Moment hierarchy for the spin-1/2 Heisenberg model on the bilayer star lattice, J = (−1, 0.2, 1)

Spins 1/2 sit on the infinite bilayer star lattice. Its 2D cell has twelve sites (A1 to A12), and A5(0,−1) is A5 shifted by (0,−1) cells. Each cell's 24 bonds form three symmetry classes:
class 1, J₁ = −1: A1–A3, A1–A12, A2–A7, A2–A9, A3–A12, A4–A5, A4–A8, A5–A8, A6–A10, A6–A11, A7–A9, A10–A11 (in a layer, making triangles)
class 2, J₂ = 0.2: A1–A5(0,−1), A2–A6(0,−1), A3–A4, A7–A11(−1,0), A8–A12(1,0), A9–A10 (in a layer, making dimers)
class 3, J₃ = 1: A1–A2, A3–A9, A4–A10, A5–A6, A7–A12, A8–A11 (rungs, making dimers)
H = Σ J Sᵢ·Sⱼ counts each bond once, with ħ = 1. Bound the ground-state energy per site, e.

Bounds and proved ranges are rounded outwards (lower ends down, upper ends up), and a tiny safety margin can shift even round values. Gaps and percentages come from the printed numbers.

Let c₁, c₂, c₃ be the means of ⟨S·S⟩ over each class. Then e = −c₁ + 0.1 c₂ + 0.5 c₃. Adding angular momenta shows −c₁ ≥ −1/4 on a bond, c₃ ≥ −3/4 on a bond and c₂ + c₃ ≥ −1 on a two-arm star (A1, A2, A5(0,−1)). Multiplying by 1, 0.4 and 0.1 and summing gives e ≥ −0.6500.

Any state bounds e from above. These repeat a unit along the given cell vectors, perhaps with commuting or disjoint gates on top, so that interval arithmetic can evaluate them on the infinite lattice.
optimized unit | repeated by | e ≤
twelve unentangled spins | (1,0) (0,1) | −0.4 + 10⁻⁶
twelve spins with 24 commuting gates exp(−iθSᶻSᶻ), one a bond, in local axes | (1,0) (0,1) | −0.4581
two 12-site clusters | (1,0) (1,−2) | −0.5099
two 12-site clusters joined by four 4-site gates | (1,0) (1,−2) | −0.5112

The matrix ⟨P†Q⟩ over any list of operators is positive semidefinite in every state. A ground state averaged over symmetries keeps its energy, so entries can be equated under translations and 24 point operations, and many vanish or coincide by spin symmetries and time reversal. Optimizing over the remaining entries, or moments, is a semidefinite program, whose dual certificate is verified in interval arithmetic. The list is centred on A1, with 1 included, and reach is the sum of an operator's sites' distances from the centre, in bonds. For example, with A1, A3, A5(0,−1) as sites 0 to 2, the matrix's real part, summed over components, includes
P \ Q | S₀ | S₁ | S₂ | iS₀×S₁ | iS₀×S₂
S₀ | 3/4 | c₁ | c₂ | −c₁ | −c₂
S₁ | c₁ | 3/4 | ⟨S₁·S₂⟩ | c₁ | 0
S₂ | c₂ | ⟨S₁·S₂⟩ | 3/4 | 0 | c₂
iS₀×S₁ | −c₁ | c₁ | 0 | 3/8 − (1/2)c₁ | (1/2)⟨S₁·S₂⟩
iS₀×S₂ | −c₂ | 0 | c₂ | (1/2)⟨S₁·S₂⟩ | 3/8 − (1/2)c₂

rung | operators added (how many) | moments | e ≥ | relative gap to −0.5112 | uncertified c₁, c₂, c₃ | seconds
1 | Sᵢ to reach 1 (5) | 6 | −1.2001 | 135% | 0.75, −0.75, −0.75 | <0.1
2 | Sᵢ to reach 5 (56) | 79 | −1.2001 | 135% | 0.75, −0.75, −0.75 | <0.1
3 | Sᵢ·Sⱼ on bonds to reach 8 (58) | 222 | −0.5548 | 8.5% | 0.22, −0.47, −0.58 | <0.1
4 | Sᵢ×Sⱼ on bonds to reach 8 (58) | 496 | −0.5167 | 1.1% | 0.21, −0.13, −0.58 | 0.2
5 | rank-2 SᵢSⱼ on bonds to reach 8 (58) | 496 | −0.5167 | 1.1% | 0.21, −0.13, −0.58 | 0.3
6 | products of spins two steps apart to reach 3 (48) | 944 | −0.5147 | 0.68% | 0.21, −0.10, −0.59 | 0.7
7 | three-spin products to reach 3 (64) | 1388 | −0.5131 | 0.37% | 0.21, −0.09, −0.59 | 1
8 | Sᵢ to reach 6 (82); Sᵢ×Sⱼ on bonds to reach 11 (132); products of spins two steps apart to reach 6 (204); three-spin products to reach 5 (132) | 4438 | −0.5128 | 0.31% | 0.21, −0.08, −0.59 | 27
Rank 2 is the symmetric traceless part of the tensor product, and pairs two steps apart get all three products. Three-spin products live on connected triples, as Sᵢ(Sⱼ·Sₖ) and Sᵢ·(Sⱼ×Sₖ). The levels of a two-arm star require c₂ + c₃ ≥ −1, but rungs 1, 2 and 3 have −1.50, −1.50 and −1.05. Rung 4 has −0.71.

Starting from rung 7's −0.5131, each group of operators is either dropped or extended by one shell, and the extensions' gains were used to choose rung 8:
operators | e ≥ if dropped | next reach (how many) | moments | e ≥ if extended
Sᵢ | −0.5142 | 6 (82) | 1646 | −0.5131
Sᵢ·Sⱼ on bonds | −0.5132 | 9 (86) | 1533 | −0.5131
Sᵢ×Sⱼ on bonds | −0.5146 | 9 (86) | 1676 | −0.5131
rank-2 SᵢSⱼ on bonds | −0.5131 | 9 (86) | 1821 | −0.5131
products of spins two steps apart | −0.5137 | 4 (108) | 1748 | −0.5130
three-spin products | −0.5147 | 4 (92) | 1704 | −0.5130
Adding Sᵢ·Sⱼ on bonds gained 0.6453 at first, but only 0.0001 of that is lost by dropping them now.

Rung 8 raises the −0.6500 worked out above to −0.5128, with a separate certificate that isn't printed. So −0.5128 ≤ e ≤ −0.5112. Quantum Monte Carlo on 768 sites at temperature 1/40 gives an uncertified −0.5124 ± 0.0001. Minimizing and maximizing a mean under rung 7 and e ≤ −0.5112 bounds it too.
symmetry-averaged mean | rung 8, uncertified | best trial state | proved range
c₁ | 0.208 | 0.207 | 0.191 to 0.223
c₂ | −0.084 | −0.050 | −0.157 to −0.029
c₃ | −0.592 | −0.599 | −0.624 to −0.554
S·S on A1–A7 (2 steps) | −0.281 | not run | −0.311 to −0.249
S·S on A1–A6(0,−1) (2 steps) | 0.076 | not run | 0.028 to 0.137
S·S on A1–A10 (3 steps) | 0.053 | not run | 0.011 to 0.111
S·S on A1–A8 (3 steps) | −0.041 | not run | not run
S·S on A1–A11 (4 steps) | 0.040 | not run | not run

At other values of J₃, rung 7 and a state with commuting gates, its repeating unit and angles chosen afresh for each row, give these bounds, beside the rung's uncertified means:
J₃ | e ≥ | e ≤ | relative gap | c₁ | c₂ | c₃ | S·S on A1–A7
0.25 | −0.3234 | −0.3119 | 3.7% | 0.25 | −0.29 | −0.39 | −0.33
0.5 | −0.3780 | −0.3535 | 6.9% | 0.24 | −0.21 | −0.48 | −0.33
0.75 | −0.4421 | −0.4023 | 9.9% | 0.22 | −0.14 | −0.54 | −0.31
1.25 | −0.5891 | −0.5210 | 13% | 0.19 | −0.07 | −0.62 | −0.25
1.5 | −0.6687 | −0.5910 | 13% | 0.18 | −0.05 | −0.65 | −0.23
2 | −0.8353 | −0.7524 | 11% | 0.15 | −0.04 | −0.68 | −0.18